Exactly solvable pieces for the spin-1 Heisenberg model on the square-octagon lattice, J = (1/4, 1)

Spins 1 sit on the infinite square-octagon lattice (4.8²). Its 2D cell has four sites (A1 to A4), and A4(0,−1) is A4 shifted by (0,−1) cells. Each cell's six bonds form two symmetry classes:
class 1, J₁ = 1/4: A1–A2, A1–A3, A2–A4, A3–A4 (making squares)
class 2, J₂ = 1: A1–A4(0,−1), A2–A3(1,0) (making dimers)
H = Σ J Sᵢ·Sⱼ counts each bond once, with ħ = 1. Bound the ground-state energy per site, e.

Decimal bounds are rounded outwards (lower ones down, upper ones up). Gaps and percentages come from the printed numbers.

Let cₖ be the mean of ⟨S·S⟩ over class k. The classes have 1 and 1/2 bonds per site, so e = (1/4)c₁ + (1/2)c₂. An operator inequality on a small piece, averaged over its symmetry copies, constrains c₁ and c₂ in any state. Minimizing e under such constraints gives a lower bound. A piece's sites are numbered as listed, and a sum of spins shares its letter with its quantum number.

Single bonds allow −2 ≤ c₁, c₂ ≤ 1, so e ≥ −3/2, with the optimum c = (−2, −2).

Stars.
(a) On the two-arm star {A1, A2, A4(0,−1)}, K = S₂+S₃ and T = S₁+K give S₁·K = (1/2)T(T+1) − (1/2)K(K+1) − 1, with minimum −3 at (K, T) = (2, 1) (next −2 at (1, 0), then −1 at (1, 1) and (2, 2)). Its bonds 1–2 (class 1) and 1–3 (class 2) give c₁ + c₂ ≥ −3, which the last optimum's −4 violates.
By c₂ ≥ −2 and (a), e = (1/4)c₂ + (1/4)(c₁ + c₂) ≥ −1/2 − 3/4 = −5/4, now at c = (−1, −2).

Complete multipartite pieces.
(b) On the square {A1, A4, A2, A3} (opposite corners first), K = S₁+S₂, L = S₃+S₄ and T = K+L give K·L = (1/2)T(T+1) − (1/2)L(L+1) − (1/2)K(K+1), with minimum −6 at (K, L, T) = (2, 2, 0) (next −5 at (2, 2, 1)). Its four bonds of class 1 give 4c₁ ≥ −6, which the last optimum's −4 satisfies.
They gain nothing, as c = (−1, −2) still satisfies the one inequality kept for these pieces.

Trial states give upper bounds.
Put A2 and A3 down and A1 and A4 up, reversing with each step along the first or second axis. Then 4 of 4 and 2 of 2 bonds are antiparallel, so c = (−1, −1) and e ≤ −3/4 = −0.75.
On each antiparallel bond of class 2, with i up and j down, now apply exp(−2iθ SˣᵢSʸⱼ), and write s = sin θ, u = cos θ. These gates commute, and a partner of spin S shortens a site's mean spin by u^(2S). Summing 2S over a site's partners gives m = 2. With g = uᵐ⁻¹, a gated bond's ⟨S·S⟩ is multiplied by gᵢgⱼ + s(gᵢ + gⱼ), and any other's by u^(2S) for each partner that its ends don't share:
  c₁ = −u⁴
  c₂ = −u² − 2su
At s = 0.4, c ≈ (−0.7056, −1.5732) and e ≤ −0.9630.
Or isolate the bonds {A1, A4(0,−1)} and {A2, A3(1,0)}, repeated in every cell. Rotation-averaged ground states make all other bonds vanish. So e ≤ (−2 × 2)/4 = −1.

Each row keeps the pieces above it, except in the last column. Gaps run from the exact fractions above to the −1 of the product of pieces, relative to its magnitude.
pieces added | inequalities kept for these pieces (the strongest for each left side) | e ≥ | gap | e ≥ from these and single bonds
single bonds | 4 | −1.5000 | 50% | −1.5000
stars | 3 | −1.2500 | 25% | −1.2500
complete multipartite pieces | 1 | −1.2500 | 25% | −1.3750
The last column also rests on:
  for complete multipartite pieces, e = (1/2)c₂ + (1/16)(4c₁) ≥ −1 − 3/8 = −11/8
Of the inequalities kept in all rows together, two aren't printed above, as no bound in the table needs them.

So −1.2500 ≤ e ≤ −1.0000. The product of pieces, with c = (0, −2), leaves slack 0 in c₂ ≥ −2 and 1 in (a). Multiplied by 1/4 and 1/4, that is 0% and 100% of the gap of 1/4. With e ≤ −1, the inequalities above force −1.500 ≤ c₁ ≤ 0.000; c₂ ≤ −1.250. Separable pairs have c₂ ≥ −1, so there are entangled bonds in class 2.

Varying J₁ alone also uses:
  2c₁ + c₂ ≥ −4, from equal weights on the three-arm star {A1, A2, A3, A4(0,−1)}
The bound is then a broken line:
J₁ | optimal c | e ≥
0 to 1 | (−1, −2) | −1 − J₁
1 to 2 | (−3/2, −1) | −1/2 − (3/2)J₁